Twelve spin-polarized electrons on Haldane's sphere at 2l = 22 with V₃ repulsion

N = 12 spin-polarized electrons share the 23 orbitals of one Landau level on a sphere, a finite shell with l = 11. That is the value 2l = 2 N − 2 of the composite-fermion liquid ν = 1/2 state. With n_m the number of pairs of angular momentum 2l − m (m odd), and Haldane's pseudopotentials V_m as coefficients,
H = n₃.
Bound the ground-state energy E.

Bounds are rounded outwards (lower ones down, upper ones up), and the certificate's constant down. Gaps come from the printed numbers.

The 11 numbers n_m ≥ 0 sum to 66. Spread evenly over the pair states they give 10.17, the mean energy of all 1,352,078 states. The occupations 11100000000011111111100 of the L_z orbitals give E ≤ 7.22. An unrestricted determinant (0.2 s) gives E ≤ 6.97. The best vector in 32,540 occupation states (3 s) gives E ≤ 5.85. Gaps to the best upper bound are given as shares of the 4.32 gained below that mean.

Minimizing ⟨H⟩ over mean n_m, under conditions that every state obeys, bounds E from below. The rank-k density multipole has the square G_k = 12 + 2 Σ R_k(m) n_m ≥ 0, where the 6j symbol in R_k(m) = 23(−1)^m{11 11 22−m; 11 11 k} makes it a polynomial in x = (22 − m)(23 − m)/264 − 1: R₁ = x, R₂ = (264 x² + x − 88)/175. The eleven holes form h_m = n_m − (1/23) w_m ≥ 0 pairs in a channel of w_m states, so n₁ ≥ 43/23, n₃ ≥ 39/23, n₅ ≥ 35/23 and so on.
The G_k with k ≤ 20 leave the bound at the trivial 0.
Each row gives the bound, and the multipole that its minimum violates most, both from unrounded n_m.
conditions | E ≥ | gap | worst multipole | time
G_k, k ≤ 20 | 0.00 | 135% | all ≥ 0 | 8 ms
all G_k, holes | 1.69 | 96% | all ≥ 0 | 20 ms

A rounded certificate for the full linear program subtracts
h₃
from H, leaving the constant 1.6956 and pair energies ≥ 0.0000. So E ≥ 0 + 1.6956 ≥ 1.69. The best trial state's excess of 4.16 over that sits, by unrounded values, in h₃ (100%).

For cubic O, O†O + OO† has no three-body part, so it constrains the n_m too. Its positivity for O = a†a†a† (T1: 29 blocks up to 4×4, 70 ms) gives 4.10 (gap 41%). Adding O = a†a†a (T2: 33 blocks up to 11×11, 0.2 s) gives 4.79 (gap 25%). In all, 4.79 ≤ E ≤ 5.85, with the lower bound from the run with T2, whose own certificate isn't printed.

The mean n_m for m ≤ 19 at each optimum, and the structure factor from all the unrounded n_m (uncertified):
m | x | spread evenly | linear program | + T1, T2 | best trial
1 | 0.75 | 11.22 | 10.51 | 10.28 | 10.53
3 | 0.44 | 10.17 | 1.70 | 4.80 | 5.85
5 | 0.16 | 9.13 | 15.18 | 13.47 | 11.62
7 | −0.09 | 8.09 | 11.94 | 6.89 | 7.14
9 | −0.31 | 7.04 | 9.71 | 10.41 | 10.02
11 | −0.50 | 6.00 | 2.84 | 6.74 | 6.94
13 | −0.66 | 4.96 | 6.02 | 4.11 | 4.89
15 | −0.79 | 3.91 | 0.65 | 4.48 | 4.54
17 | −0.89 | 2.87 | 1.11 | 2.64 | 2.49
19 | −0.95 | 1.83 | 6.19 | 1.30 | 1.23
G_k/12 for k = 1, …, 12, linear program: 0, 0, 0.68, 1.90, 0, 0, 0, 0.63, 1.21, 0.72, 1.64, 0.
+ T1, T2: 0.01, 0.11, 1.01, 0.88, 0.46, 0.31, 0.25, 0.34, 0.85, 1.30, 0.68, 0.37.
Best trial: 0.03, 0.21, 1.08, 0.65, 0.46, 0.36, 0.32, 0.40, 0.73, 1.10, 0.66, 0.42.

With the same H and other fluxes:
2l | E ≥ | E ≤
20 | 6.19 | 7.06
21 | 5.47 | 6.51
22 | 4.79 | 5.85
23 | 4.12 | 5.16
The cusp E(21) + E(23) − 2E(22) lies between −2.11 and 2.09, which leaves its sign open.